Bounds on the lowest ²Σ⁺ and ⁴Σ⁺ levels of Be₂H⁶⁺ (line with spacings R and 2R, R = 0.8 bohr)

Three electrons move in the continuum around fixed nuclei: H, Be(1) and Be(2) lie on a line in that order, with spacings R and 2R, where R = 0.8. In atomic units Ĥ = h₁ + h₂ + h₃ + 1/r₁₂ + 1/r₁₃ + 1/r₂₃, with h = −∇²/2 − 1/r_H − 4/r_Be(1) − 4/r_Be(2). Energies omit the nuclear repulsion, 4/0.8 + 16/1.6 + 4/2.4 ≈ 16.667. The point group is C∞v, of whose rotations about the z axis only multiples of 45° are used to sort the states. In each of the sectors ²Σ⁺ (totally symmetric) and ⁴Σ⁺, the levels are E₀ ≤ E₁ ≤ …, with each multiplet counted once. Enclose E₀.

Bounds are rounded outwards (lower ones and ρ down, upper ones up). Percentage gaps come from the printed numbers.

The simplest bound unites the centres. With the hydrogen-like g_A = −∇²/2 − 9/r_A, h = (1/9)g_H + (4/9)g_Be(1) + (4/9)g_Be(2), so dropping the repulsion and filling each g's shells gives at least −91.125 for doublets (1s² 2s) and −60.75 for quartets (1s 2s 2p). The states of h below −2.1 are counted by the eigenvalues above 1 of its Birman–Schwinger kernel. Expanding that in 1950 Sturmians, with a bound on the rest, shows that eigenvalue number 26 is at most 0.975, so there are only 25: 9×σ + 5×π + 2×δ + φ. Gaussian orbitals |i⟩ approximate those, and 4×σ + 2×π more allow for correlation. Bounds on their residuals prove h ≥ Σ eᵢ|i⟩⟨i| − 2.1(1 − P), where P projects on all 33. These are the main ones used below, with their radius about the centre of charge, their mean inverse distance from each kind of centre (which shows where they sit) and their e:

orbital | √⟨r²⟩ | ⟨1/r_H⟩ | ⟨1/r_Be(1)⟩ | ⟨1/r_Be(2)⟩ | e
1σ | 0.757 | 1.24 | 3.94 | 0.68 | −11.767
2σ | 1.04 | 0.44 | 0.71 | 3.93 | −10.932
3σ | 1.04 | 1.06 | 1.21 | 1.04 | −5.804
1π | 1.19 | 0.71 | 1.04 | 0.77 | −5.268
4σ | 1.5 | 1.30 | 1.33 | 0.58 | −4.988
5σ | 1.9 | 0.41 | 0.50 | 1.08 | −4.087
6σ | 1.7 | 0.87 | 0.74 | 0.77 | −3.288
1δ | 1.8 | 0.51 | 0.64 | 0.58 | −3.259
1φ | 2.5 | 0.39 | 0.44 | 0.42 | −2.155

Without repulsion a configuration has its bare energy, the sum of its e. Bazley's projection restores part of the repulsion: by Cauchy–Schwarz, 1/r₁₂ is at least the operator that is (Q r₁₂ Q)⁻¹ on a set Q of orbital pairs and 0 elsewhere. One use of it is to split Ĥ into pairs, as half the sum of hᵢ + hⱼ + 2/rᵢⱼ. Each term is then above −21.437 (³Σ⁺) as a triplet and −21.456 (¹Σ⁺) as a singlet. That gives (3/4)(−21.437 − 21.456) ≥ −32.170 for doublets, which have on average 3/2 pairs of each kind, and (3/2)(−21.437) ≥ −32.156 for quartets, whose three pairs are all triplets. With the three projected repulsions kept together, a state with an electron outside P is only known to lie above the other two electrons' bound plus that electron's −2.1. That is a ceiling on the bounds, at −22.113 − 2.1 = −24.213 for doublets and −22.065 − 2.1 = −24.165 for quartets. With all pairs in Q, the sectors with the lowest bounds are:

sector | lowest configuration | bare | configurations | E₀ ≥
²Σ⁺ | (1σ)² 2σ | −11.767 − 11.767 − 10.932 = −34.466 | 1558 | −31.068
²Π | (1σ)² 1π | −11.767 − 11.767 − 5.268 = −28.802 | 2076 | −25.775
²Δ | (1σ)² 1δ | −11.767 − 11.767 − 3.259 = −26.793 | 1436 | −24.277
²Φ | (1σ)² 1φ | −11.767 − 11.767 − 2.155 = −25.689 | 916 | ceiling
⁴Σ⁺ | 1σ 2σ 3σ | −11.767 − 10.932 − 5.804 = −28.503 | 628 | −26.107
⁴Π | 1σ 2σ 1π | −11.767 − 10.932 − 5.268 = −27.967 | 959 | −25.750
⁴Δ | 1σ 2σ 1δ | −11.767 − 10.932 − 3.259 = −25.958 | 650 | −24.232
⁴Φ | 1σ 2σ 1φ | −11.767 − 10.932 − 2.155 = −24.854 | 409 | ceiling

The next bare energies in ²Σ⁺ are 1σ (2σ)² at −33.631, (1σ)² 3σ at −29.338 and (1σ)² 4σ at −28.522. The next bare energies in ⁴Σ⁺ are 1σ 2σ 4σ at −27.687, 1σ 2σ 5σ at −26.786 and 1σ 2σ 6σ at −25.987. With Q limited to pairs of the lowest orbitals (29 s in all), the ceiling and the first two levels' bounds are:

orbitals | ²Σ⁺ ceiling | E₀ ≥ | E₁ ≥ | ⁴Σ⁺ ceiling | E₀ ≥ | E₁ ≥
2 | −24.250 | −31.411 | −30.604 | −24.192 | −27.897 | −27.081
3 | −24.242 | −31.373 | −30.537 | −24.179 | −27.068 | −26.312
5 | −24.240 | −31.368 | −30.536 | −24.179 | −27.068 | −26.312
8 | −24.235 | −31.297 | −30.514 | −24.178 | −26.266 | −26.166
12 | −24.232 | −31.286 | −30.461 | −24.174 | −26.223 | −25.747
18 | −24.229 | −31.260 | −30.453 | −24.173 | −26.192 | −25.715
25 | −24.228 | −31.255 | −30.444 | −24.172 | −26.188 | −25.713
29 | −24.221 | −31.194 | −30.352 | −24.168 | −26.131 | −25.681
33 | −24.213 | −31.068 | −30.237 | −24.165 | −26.107 | −25.643

For a normalized ψ of K symmetrized correlated Gaussians, λ = ⟨Ĥ⟩ is an upper bound and r = (Ĥ − λ)ψ is the residual. If λ < ρ ≤ E₁, then (Ĥ − E₀)(Ĥ − ρ) ≥ 0, which gives Temple's E₀ ≥ λ − ‖r‖²/(ρ − λ). Even with half its kinetic energy, h is certified to stay above −23. So with T the electrons' kinetic energy and any s > 0, Ĥ + c ≥ (T + s)/2 for c = 69 + s/2. Dividing the product by Ĥ + c discounts the residual's short wavelengths, and gives the weighted bound E₀ ≥ λ − μ(ρ + c)/(ρ − λ) for a certified μ ≥ 2⟨r|(T + s)⁻¹|r⟩. Both norms are rounded up far enough to cover the rounding of λ.

²Σ⁺ has ρ = −30.24, s = 20 and c = 79:

K | λ | ‖r‖² | μ | Temple's bound | weighted bound | seconds
4 | −30.376 | 159 | 0.721 | −1199.5 | −288.876 | 0.3
8 | −30.670 | 119 | 0.254 | −307.5 | −59.473 | 0.7
16 | −30.778 | 71.4 | 0.0735 | −163.5 | −37.440 | 1.6
32 | −30.817 | 43.5 | 0.0307 | −106.3 | −33.412 | 3.9
64 | −30.829 | 24.5 | 0.00726 | −72.5 | −31.431 | 12
128 | −30.832 | 12.6 | 0.00149 | −52.2 | −30.955 | 39
256 | −30.8333 | 5.96 | 0.000295 | −40.9 | −30.8576 | 160

In the last row ρ − λ = 0.5933, so the weighted bound subtracts 0.000295·48.76/0.5933 ≤ 0.0243.

⁴Σ⁺ has ρ = −25.643, s = 20 and c = 79:

K | λ | ‖r‖² | μ | Temple's bound | weighted bound | seconds
4 | −25.202 | 138 | 0.627 | no bound | no bound | 0.3
8 | −25.474 | 75.6 | 0.143 | no bound | no bound | 0.7
16 | −25.895 | 88.9 | 0.231 | −378.7 | −74.806 | 1.8
32 | −26.010 | 58.8 | 0.0752 | −186.3 | −36.944 | 4.4
64 | −26.045 | 32.4 | 0.0224 | −106.7 | −29.019 | 13
128 | −26.054 | 16.6 | 0.00448 | −66.5 | −26.636 | 46
256 | −26.056 | 7.66 | 0.000848 | −44.7 | −26.166 | 180

In the last row ρ − λ = 0.413, so the weighted bound subtracts 0.000848·53.357/0.413 ≤ 0.110.

Here are the lower bounds together. In brackets is each one's gap to the best upper bound, relative to the ionization energy (the ion's ground energy, from a separate trial function, less this level's upper bound: −22.094 + 30.833 = 8.739 for ²Σ⁺) and the mean electron repulsion (2.332 for ⁴Σ⁺).

method | ²Σ⁺ | ⁴Σ⁺
united centres | −91.125 (690%) | −60.75 (1488%)
bare | −34.466 (42%) | −28.503 (105%)
pairs | −32.170 (15%) | −32.156 (262%)
Bazley, 33 orbitals | −31.068 (2.7%) | −26.107 (2.2%)
Temple | −40.9 (115%) | −44.7 (799%)
weighted | −30.8576 (0.28%) | −26.166 (4.7%)
E₀ ∈ | [−30.8576, −30.8333] | [−26.107, −26.056]

⁴Σ⁺ − ²Σ⁺ is in [4.7263, 4.8016], and the first row whose bound on ⁴Σ⁺ proves that order is "bare". Adding at least 16.666 for the centres puts ²Σ⁺ above −14.192, at least 7.405 above separated ground-state Be²⁺ + Be³⁺ + H⁺ (at most −(4 − 5/16)² − 8 ≤ −21.597, by a screened 1s² trial function). Adding at least 16.666 for the centres puts ⁴Σ⁺ above −9.441, at least 7.059 above separated ground-state Be³⁺ + Be³⁺ + H (−8 − 8 − 1/2 = −16.5). The lowest doublet is ²Σ⁺, as the same methods give ²Π ≥ −25.775, ²Δ ≥ −24.277 and at least −24.213 in every other sector. The lowest quartet is ⁴Σ⁺, as the same methods give ⁴Π ≥ −25.750, ⁴Δ ≥ −24.232 and at least −24.165 in every other sector. The last trial functions have these means, which are not bounds (Σ runs over the electrons or their pairs, and equivalent centres are averaged):

state | kinetic energy | r₁₂ | Σ1/rᵢⱼ | Σ1/r_H | Σ1/r_Be(1) | Σ1/r_Be(2)
²Σ⁺ | 21.689 | 1.32 | 3.461 | 2.920 | 7.953 | 5.313
⁴Σ⁺ | 19.204 | 1.55 | 2.332 | 2.962 | 5.716 | 5.442